Choosing N-representability conditions beyond P, Q and G: 6 electrons in 6 orbitals of AlB at 4.25 Å

AlB, with its nuclei 4.25 Å apart along z. We keep 6 electrons in 6 atom-centred combinations of RHF/cc-pVDZ orbitals, and freeze the other 12. They are 1 = s(B), 2 = s(Al), 3 = px(Al), 4 = px(B), 5 = py(Al), 6 = pz(B).

H = Σ h_pq E_pq + ½ Σ (pq|rs)(E_pq E_rs − δ_qr E_ps), where E_pq = a_p†a_q + b_p†b_q, and a and b annihilate up and down electrons. Our bounds are for this finite model, defined by these rounded integrals, with h_pq = h_qp, (pq|rs) = (qp|rs) = (rs|pq) and all others zero. All energies are in millihartree.
h11 = −1722, h22 = −1391, h33 = −1112, h44 = −1434, h55 = −1127, h66 = −1502, h12 = −3, h16 = 53, h34 = 29
(11|11) = 460, (11|22) = 124, (11|33) = 124, (11|44) = 423, (11|55) = 120, (11|66) = 455, (22|22) = 356, (22|33) = 303, (22|44) = 123, (22|55) = 317, (22|66) = 127, (33|33) = 289, (33|44) = 124, (33|55) = 266, (33|66) = 126, (44|44) = 421, (44|55) = 119, (44|66) = 405, (55|55) = 312, (55|66) = 122, (66|66) = 485
(14|14) = 88, (16|16) = 96, (23|23) = 63, (25|25) = 68, (34|34) = 2, (35|35) = 17, (46|46) = 23
(11|16) = −1, (11|26) = 5, (11|34) = −12, (22|12) = −2, (22|16) = −17, (22|34) = −9, (33|12) = −1, (33|16) = −16, (33|34) = −7, (44|16) = −2, (44|26) = 4, (44|34) = −11, (55|12) = −2, (55|16) = −16, (55|34) = −7, (66|12) = 1, (66|16) = 1, (66|26) = 6, (66|34) = −11
(12|16) = 1, (13|14) = −3, (14|23) = 4, (14|36) = −1, (14|46) = −1, (15|25) = −1, (16|26) = 1, (16|34) = −1, (23|24) = −4, (23|46) = −1, (35|45) = −1, (36|46) = −1

How cheaply can we bound the energy E of the lowest singlet to within 0.7? The variational 2-RDM (two-electron reduced density matrix) lower bound, or bootstrap, is a semidefinite program. Its unknowns are the one- and two-body moments (expectation values), and it minimizes ⟨H⟩ under conditions that the true state meets. The moments that it finds, the minimizer, need not be those of any state. They can be taken real, and averaged over spin rotations and the changes of orbitals' signs that leave H unchanged. We start with the sum rules ⟨N⟩ = 6, ⟨E_pq N⟩ = 6⟨E_pq⟩ and ⟨S²⟩ = 0, and with ⟨O†O⟩ ≥ 0 for every O that removes two electrons (the P condition), adds two (Q) or moves one (G). At each step we try further conditions, going on to larger ones, up to a limit, if none gains much. We shortlist them by their results, and from that list keep the cheapest that meets the target, or else the cheapest that gains at least nine tenths as much as the best.

For orbital 1, say, α1 = a1†a1, β1 = b1†b1, α1′ = 1 − α1, n1 = E11, m1 = 2 − n1, q1 = n1 − 1, S1 is its spin, and z1, s1 and d1 project on zero, single and double occupation. A configuration lists the number of electrons in each orbital. The upper bound comes from a trial state, here the lowest singlet eigenvector, at −5574.16. Its main configurations, with their weights rounded down, are 220110 94.3%, 020112 3.1%, 202110 1.8%, 210111 0.28%, 221010 0.28%, 002112 0.06%. Numbers are computed in floating point unless they are called proved. Proved bounds are rounded outwards. Unproved energies and gains can be off by 1 in their last digit, as we round them so that they add up. Working uses the printed numbers, an expectation value given without working uses the unrounded moments, and a 0 may be a small number rounded.

Step 1. P, Q and G give −5583.35, which leaves a gap of 9.19. We show a few of the moments, rounded, in units of 10⁻⁴. We mostly pick ones that differ a lot from the trial state's, or that a test below depends on.
moment | meaning | trial state | minimizer
q5 | excess electrons in py(Al) | 0 | −4354
s5 | py(Al) singly occupied | 10000 | 5415
z1 | s(B) empty | 320 | 452
n3q5 | electrons in px(Al) times excess electrons in py(Al) | 0 | −3839
S1·S4 | spin correlation of s(B) and px(B) | 0 | 200
S1·S5 | spin correlation of s(B) and py(Al) | −1 | −135
E52² | a pair from s(Al) to py(Al) | 0 | −2070
Against the trial state, the minimizer changes the terms of H that move no electrons by +11.5. Among the others, it saves most on moving a pair from s(Al) to py(Al) (−14.1), then a pair from s(B) to px(B) (−5.8).

Erdahl's T2 condition is ⟨O†O + OO†⟩ ≥ 0 for any sum O of products of a creator followed by two annihilators. The three-body terms cancel. The negative eigenvalues of the whole T2 matrix, over spin orbitals, add up to −32487 in those units, with most weight on products of the orbitals 1†26 (7%), 4†25 (5%), 5†46 (5%) and 2†26 (4%).

To find the numbered tests, we scan thousands of simple inequalities at the minimizer, and pick a few that it breaks, favouring short ones with a large estimated gain.

(1) An odd number of electrons in px(B) leaves a net spin. With Y = q4 and T = 2 S1 − S4, Y + 2Tz is odd, so its square is at least 1, and averaging over rotations gives 3Y² + 4T² ≥ 3.
⟨Y²⟩ = ⟨1 − s4⟩ = 10000 − 8345 = 1655
⟨T²⟩ = ⟨3 s1 + ¾ s4 − 4 S1·S4⟩ = 3(10) + ¾(8345) − 4(200) ≈ 5489
⟨3Y² + 4T² − 3⟩ = 3(1655) + 4(5489) − 30000 = −3079, which is impossible. The trial state gives 17.

(2) The spin of s(B) can't pair fully with px(Al) and py(Al) at once. They have spin j ≤ 1, and its product with a spin ½ is at least −(j + 1)/2. So S1·(S3 + S5) ≥ −s1.
⟨s1 + S1·S3 + S1·S5⟩ = 10 + (−103) + (−135) = −228, which is impossible. The trial state gives 0.6.

(3) X = m2 − n3 − q5, or 3 less the electrons in s(Al), px(Al) and py(Al), takes integer values, so X² ≥ X.
⟨X⟩ = ⟨m2 − n3 − q5⟩ = 1007 − 4923 − (−4354) = 438
⟨X²⟩ = ⟨1 + m2 + n3 + 2 z2 + 2 d3 − s5 − 2 m2n3 − 2 m2q5 + 2 n3q5⟩ = 10000 + 1007 + 4923 + 2(458) + 2(131) − 5415 − 2(1443) − 2(476) + 2(−3839) = 177
⟨½X(X − 1)⟩ = ½(177) − ½(438) = −130.5, which is impossible. The trial state gives 30.

T2′ extends T2 by letting each of its two squares add its own single annihilators, on any of the same orbitals, to O. Braces limit O to some orbitals. Three sets in braces give the orbitals for each of O's three factors. Doublet or quartet limits O to that spin. We can ask that a few orbitals have a positive reduced density matrix, with only the electron numbers and spins that the other orbitals can complete. Its higher moments are new unknowns, shared with any other condition on those orbitals.
A condition's cost is its number of Lagrange multipliers: one for an equation or inequality, and r(r + 1)/2 for each spin block with r rows, which makes 2034 for P, Q and G. Its least eigenvalue is that of its matrix at the current minimizer, in the moments' units, with a row for each distinct product of operators. Its gain is the rise in the bound when we add it and solve again. A density matrix has a row for each allowed state. Higher moments are chosen to make the least eigenvalue as large as possible, even where kept conditions share them.
To search for good orbitals for a type of condition, we estimate the gains of many choices, solve with up to three of the most promising, and list the best. Other candidates may just take the orbitals of a numbered test. In all we solve with 14 conditions, and list 10.
condition | cost | least eigenvalue | gain
(1) alone | 1 | – | 1.80
(3) for every choice of orbitals | 20 | – | 0.25
doublet T2 on {1,2}†{1}{3,4} | 36 | −287 | 2.31
T2 on {1,2}†{1}{3,4} | 46 | −287 | 2.40
(2) for every choice of orbitals | 60 | – | 4.60
T2′ on {1,4} | 81 | −273 | 1.86
density matrix of {2,3,5} | 105 | −15 | 4.32
density matrix of {1,3,5} | 105 | −18 | 2.43
density matrix of {1,4,6} | 105 | −25 | 5.24
T2′ on {1,2}†{1}{3,4} | 146 | −299 | 2.40
We keep the density matrix of {1,4,6}, and the gap falls to 3.95.

Step 2.
moment | meaning | trial state | minimizer
q5 | excess electrons in py(Al) | 0 | −3856
s5 | py(Al) singly occupied | 10000 | 6014
z2 | s(Al) empty | 191 | 310
S2·S5 | spin correlation of s(Al) and py(Al) | 4 | 127
E52² | a pair from s(Al) to py(Al) | 0 | −1487

T1 is like T2, but for products of three annihilators. The negative eigenvalues of T1 add up to −7911, led by 235 (12%), 146 (12%), 234 (11%) and 156 (9%). Those of T2 add up to −23504, led by 1†23 (5%), 1†26 (5%), 2†16 (5%) and 4†15 (4%).

(4) The spin of py(Al) can couple to s(Al) only while that holds one electron, and S2·S5 is −¾ in a singlet and ¼ in a triplet. So S2·S5 ≤ ¼ s2.
⟨¼ s2 − S2·S5⟩ = ¼(67) − 127 ≈ −110, which is impossible. The trial state gives 3.5.

(5) The spin of s(Al) can't pair fully with px(B) and pz(B) at once. They have spin j ≤ 1. So S2·(S4 + S6) ≥ −s2.
⟨s2 + S2·S4 + S2·S6⟩ = 67 + (−161) + (−69) = −163, which is impossible. The trial state gives 4.8.

We solve with 11 conditions, and list 8.
condition | cost | least eigenvalue | gain
(5) alone | 1 | – | 0.97
(4) alone | 1 | – | 0.70
T1 on {2}{5}{3,5} | 7 | −121 | 0.76
density matrix of {2,5} | 15 | −55 | 0.83
density matrix of {2,4,6} | 105 | −8.3 | 1.22
density matrix of {2,3,5} | 105 | −14 | 1.47
T2′ on {2}†{2,6}{3,5} | 146 | −149 | 1.12
T2 on {2}†{2,6}{3,4,5,6} | 148 | −145 | 1.31
We keep the density matrix of {2,3,5}, and the gap falls to 2.48.

Step 3.
moment | meaning | trial state | minimizer
q5 | excess electrons in py(Al) | 0 | −4443
s5 | py(Al) singly occupied | 10000 | 5295
z2 | s(Al) empty | 191 | 260
n3q5 | electrons in px(Al) times excess electrons in py(Al) | 0 | −4282
E52² | a pair from s(Al) to py(Al) | 0 | −1548

The negative eigenvalues of T1 add up to −5907, led by 146 (13%), 235 (10%), 134 (9%) and 256 (8%). Those of T2 add up to −23074, led by 1†26 (7%), 2†13 (5%), 4†25 (5%) and 3†26 (5%).

(6) This tests the amplitude for moving an electron from px(B) to px(Al) with the T1 operators u = a2a3b5, v = a2b3a5 and w = a2a4b5, writing (u,v) for ⟨u†v + vu†⟩.
(u,u) = ⟨α2α3β5 + α2′α3′β5′⟩ = ⟨¼ m2 + ¼ n3 − ¼ m2n3 − ¼ m2q5 + ¼ n3q5 + ⅓ S2·S3 − ⅓ S2·S5 − ⅓ S3·S5⟩ = 14
(v,v) = ⟨α2β3α5 + α2′β3′α5′⟩ = ⟨¼ m2 + ¼ n3 − ¼ m2n3 − ¼ m2q5 + ¼ n3q5 − ⅓ S2·S3 + ⅓ S2·S5 − ⅓ S3·S5⟩ = 14
(w,w) = ⟨α2α4β5 + α2′α4′β5′⟩ = ⟨¼ + ¼ q4 + ¼ q5 − ¼ m2q4 − ¼ m2q5 + ¼ q4q5 + ⅓ S2·S4 − ⅓ S2·S5 − ⅓ S4·S5⟩ = 2655
(u,v) = ⟨−a3†b5†b3a5⟩ = ⟨⅔ S3·S5⟩ = 14
(u,w) = ⟨−a3†a4α2′ + a3†a4β5⟩ = ⟨⅓ E34 − ⅙ E34m2 + ⅓ E34q5 − ⅙ E32E24 + ⅙ E54E35⟩ = 446
(v,w) = ⟨−a5†b3†b5a4⟩ = ⟨−⅙ E34 − ⅙ E34q5 − ⅓ E54E35⟩ = −408
For O = 5u − 5v − w, (O,O) = 25(14) + 25(14) + 2655 − 50(14) − 10(446) + 10(−408) = −5885, which is impossible. The trial state gives 1507. Mixing in 5885/7392 ≈ 80% of the trial state would repair it, so alone it can close at most that much of the gap.

(7) W = 3 S2·S4 + 2 S2·S6 vanishes unless s(Al) has an unpaired electron. If only orbital 4 has one too, W ≥ −9/4, and if only 6 has, W ≥ −3/2. If both have, W is 5/4 in the quartet and −5/4 ± ½√7 in the doublets. So, rounding down, W ≥ −(21/8) s2.
⟨(21/8) s2 + 3 S2·S4 + 2 S2·S6⟩ = (21/8)(82) + 3(−52) + 2(−52) ≈ −45, which is impossible. The trial state gives 24.1. So alone it can close at most 45/69.1 ≈ 65% of the gap.

We solve with 17 conditions, and list 9.
condition | cost | least eigenvalue | gain
(6) alone | 1 | – | 0.27
(7) alone | 1 | – | 0.04
T1 on {2}{5}{3,4} | 13 | −135 | 0.41
doublet T2 on {1,3}†{1}{4,6} | 36 | −84 | 0.24
T2′ on {1,3} | 81 | −16 | 0.00
density matrix of {2,4,6} | 105 | −4.3 | 0.45
(7) for every choice of orbitals | 120 | – | 0.17
T2 on {2}†{2,6}{3,4,5,6} | 148 | −36 | 0.31
T2 on {1,2,3}†{1}{2,4,6} | 216 | −118 | 0.59
We keep T2 on {1,2,3}†{1}{2,4,6}, and the gap falls to 1.89.

Step 4.
moment | meaning | trial state | minimizer
q5 | excess electrons in py(Al) | 0 | −2989
s5 | py(Al) singly occupied | 10000 | 6843
n3q5 | electrons in px(Al) times excess electrons in py(Al) | 0 | −2846
E34 | an electron from px(B) to px(Al) | 537 | 1486
E52² | a pair from s(Al) to py(Al) | 0 | −1010
Against the trial state, the minimizer changes the terms of H that move no electrons by +5.91. Among the others, it saves most on moving a pair from s(Al) to py(Al) (−6.87), then an electron from px(B) to px(Al) (−3.22), then a pair from s(B) to px(B) (−2.98).

The negative eigenvalues of T1 add up to −4269, led by 256 (15%), 146 (14%), 134 (13%) and 235 (12%). Those of T2 add up to −14972, led by 1†26 (6%), 4†25 (6%), 3†26 (6%) and 2†13 (4%).

(8) This tests the amplitude for moving an electron from px(B) to px(Al) with the T1 operators u = a2a3b5 and v = a2a4b5.
(u,u) = ⟨α2α3β5 + α2′α3′β5′⟩ = ⟨¼ m2 + ¼ n3 − ¼ m2n3 − ¼ m2q5 + ¼ n3q5 + ⅓ S2·S3 − ⅓ S2·S5 − ⅓ S3·S5⟩ = 12
(v,v) = ⟨α2α4β5 + α2′α4′β5′⟩ = ⟨¼ + ¼ q4 + ¼ q5 − ¼ m2q4 − ¼ m2q5 + ¼ q4q5 + ⅓ S2·S4 − ⅓ S2·S5 − ⅓ S4·S5⟩ = 3435
(u,v) = ⟨−a3†a4α2′ + a3†a4β5⟩ = ⟨⅓ E34 − ⅙ E34m2 + ⅓ E34q5 − ⅙ E32E24 + ⅙ E54E35⟩ = 461
For O = 11u − v, (O,O) = 121(12) + 3435 − 22(461) = −5255, which is impossible. The trial state gives 1628.

We solve with 14 conditions, and list 6.
condition | cost | least eigenvalue | gain
(8) with any coefficients | 3 | −49 | 0.25
T1 on {2}{3,5}{4,5} | 34 | −122 | 0.49
T2′ on {2,6}†{2}{6} | 39 | −13 | 0.01
T2′ on {2,6} | 81 | −13 | 0.01
T2 on {1}†{2,3,4}{1,2,3,4} | 141 | −76 | 0.11
T1 on {2,3,4,5} | 220 | −122 | 0.58
We keep T1 on {2,3,4,5}, and the gap falls to 1.31.

Step 5.
moment | meaning | trial state | minimizer
q5 | excess electrons in py(Al) | 0 | −2072
s5 | py(Al) singly occupied | 10000 | 7811
z2 | s(Al) empty | 191 | 224
S2·S6 | spin correlation of s(Al) and pz(B) | −21 | −53
E52² | a pair from s(Al) to py(Al) | 0 | −699

The negative eigenvalues of T1 add up to −2620, led by 146 (17%), 134 (13%), 266 (12%) and 256 (12%). Those of T2 add up to −10895, led by 1†26 (7%), 3†26 (6%), 3†16 (5%) and 2†26 (5%).

(9) W = 3 S2·S6 + 2 S2·S4 vanishes unless s(Al) has an unpaired electron. If only orbital 6 has one too, W ≥ −9/4, and if only 4 has, W ≥ −3/2. If both have, W is 5/4 in the quartet and −5/4 ± ½√7 in the doublets. So, rounding down, W ≥ −(21/8) s2.
⟨(21/8) s2 + 3 S2·S6 + 2 S2·S4⟩ = (21/8)(66) + 3(−53) + 2(−28) ≈ −42, which is impossible. The trial state gives 7.4.

We solve with 33 conditions, and list 12. From a long list like this one we also drop some at random, but never the best of all.
condition | cost | least eigenvalue | gain
T1 on {2}{3,5}{4,5} | 34 | 0 | 0.00
T2′ on {2,6} | 81 | −14 | 0.01
density matrix of {2,3,6} | 105 | −12 | 0.32
density matrix of {2,4,6} | 105 | −3.9 | 0.21
(9) for every choice of orbitals | 120 | – | 0.06
T2 on {1}†{2,3,4}{1,2,3,4} | 141 | −58 | 0.08
T2′ on {2,3,6}†{2}{4,6} | 231 | −22 | 0.04
T2 on {2,6}†{2,3}{1,2,4,6} | 570 | −57 | 0.37
T2′ on {2,3,6} | 606 | −121 | 0.15
density matrix of {2,3,4,6} | 860 | −6.7 | 0.77
T1 on {1,2,3,4,6} | 875 | −204 | 0.47
T2′ on {2,4,6}†{2,3}{1,2,3,6} | 1201 | −131 | 0.48
The last addition has cut the gain of T1 on {2}{3,5}{4,5} from 0.49 to 0.00. We keep the density matrix of {2,3,4,6}, and the gap falls to 0.54.

These five additions cost 1506, and meet the target. Leaving out each addition in turn would lose 0.35, 0.03, 0.26, 0.04 and 0.77. So T1 on {2,3,4,5}, the costliest that the target can spare, could now be dropped, which would save 220 and leave a gap of 0.58. For comparison, P, Q and G would leave 0.87 with all of T1 at a cost of 2695, or 1.59 with all of T2′ at a cost of 30201.

For the conditions that we kept, the Lagrange multipliers write H as a constant plus terms with nonnegative expectation values (a sum-of-squares certificate, too long to print). Rounding them and the trial state, checking in exact arithmetic and rounding the result outwards proves −5574.70 ≤ E ≤ −5574.15.
Evaluating the certificate in the trial state shows where the remaining gap is, rounded so as to add up: 0.01 in P, 0.07 in Q, 0.23 in G, 0.04 in the density matrix of {1,4,6}, 0.12 in T2 on {1,2,3}†{1}{2,4,6}, 0.03 in T1 on {2,3,4,5} and 0.04 in the density matrix of {2,3,4,6}. The other condition has under 0.01.